Proving the ground-state spin of a seven-site cluster with 15 bonds as the repulsion varies

The seven sites have one orbital each, and the 15 bonds are 1–2–…–7, 1–3, 1–4, 1–7, 2–7, 3–6, 3–7, 4–6, 4–7 and 5–7. The Hamiltonian is H = −Σ tᵢⱼhᵢⱼ + U Σ nᵢ↑nᵢ↓, where hᵢⱼ = Σσ (c†ᵢσ cⱼσ + h.c.) hops along a bond. The hopping tᵢⱼ is −0.5 on 2–7 and 5–7, and −1 on the other bonds.

E(S) is the finite model's lowest energy with five electrons and total spin S. Which spin is lowest at each point of 6 ≤ U ≤ 24?

Lower bounds are rounded down, intervals where the spin is proved are rounded inwards, and those that contain a crossing outwards. Percentages come from the printed intervals.

The one-electron levels are −1.802, −1.664, −1, −0.568, −0.445, 1.247 and 4.232, so five free electrons leave an open shell, with one in the orbital at −1. Values on a grid prove nothing in between, but each E is a minimum of functions linear in U, and so is concave. It therefore lies above the chord through any two lower bounds, between their points, and below the straight line ⟨H(U)⟩ of any one trial state, whose slope is that state's number of doubly occupied sites. The lower bounds below come from verified Cholesky factorizations (the numbers of multiplets are 490 for S = 1/2, 224 for S = 3/2 and 21 for S = 5/2; 0.7 s in all), and the lines from the lowest state at each point, rounded upwards.

U | E(1/2) ≥ | line above E(1/2) | E(3/2) ≥ | line above E(3/2) | E(5/2) ≥ | line above E(5/2)
6 | −5.8249 | −6.4516 + 0.1045U | −5.6633 | −5.9739 + 0.0518U | −5.4789 | −5.4788
10 | −5.5589 | −5.9786 + 0.042U | −5.5289 | −5.7452 + 0.0217U | −5.4789 | −5.4788
12 | −5.4882 | −5.8453 + 0.0298U | −5.4923 | −5.6783 + 0.0156U | −5.4789 | −5.4788
13.2 | −5.4556 | −5.7829 + 0.0249U | −5.4752 | −5.6466 + 0.013U | −5.4789 | −5.4788
24 | −5.3057 | −5.4916 + 0.0078U | −5.3959 | −5.4952 + 0.0042U | −5.4789 | −5.4788

The lines above E(1/2) from U = 6 and 10 meet at U ≈ 7.568, at a height of −5.6607. The nearest rival chord, under E(3/2), is at −5.6106 there and clears both ends too, so S = 1/2 on that whole interval. Between U = 10 and 12, the chord under E(3/2) minus the line −5.9786 + 0.042U above E(1/2) goes from 0.0297 to −0.0177, which gives S = 1/2 from 10 up to 11.253. Between U = 12 and 10, the chord under E(1/2) minus the line −5.6783 + 0.0156U above E(3/2) goes from 0.0029 to −0.0366, which gives S = 3/2 from 12 down to 11.86. Between U = 13.2 and 12, the chord under E(3/2) minus the line −5.4788 above E(5/2) goes from 0.0036 to −0.0135, which gives S = 5/2 from 13.2 down to 12.95. The points were chosen one at a time, each near the middle of a long stretch that was still open. Using every interval's chords and the lines from its two ends, they decide this much:

point added | proved | share of the range left open
6 and 24 | S = 1/2 on (6, 7.79); S = 5/2 on (18.42, 24) | 59%
12 | S = 1/2 on (6, 8.46); S = 3/2 on (11.93, 12.78); S = 5/2 on (13.69, 24) | 24%
10 | S = 1/2 on (6, 11.6); S = 3/2 on (11.86, 12.78); S = 5/2 on (13.69, 24) | 6.5%
13.2 | S = 1/2 on (6, 11.6); S = 3/2 on (11.86, 12.9); S = 5/2 on (12.95, 24) | 1.7%

The doublet and the quartet cross somewhere in 11.60 ≤ U ≤ 11.86. At U = 12 their lines' slopes are 0.0298 and 0.0156, so raising U favours the quartet. The quartet and the sextet cross somewhere in 12.90 ≤ U ≤ 12.95. At U = 13.2 their lines' slopes are 0.013 and 0, so raising U favours the sextet.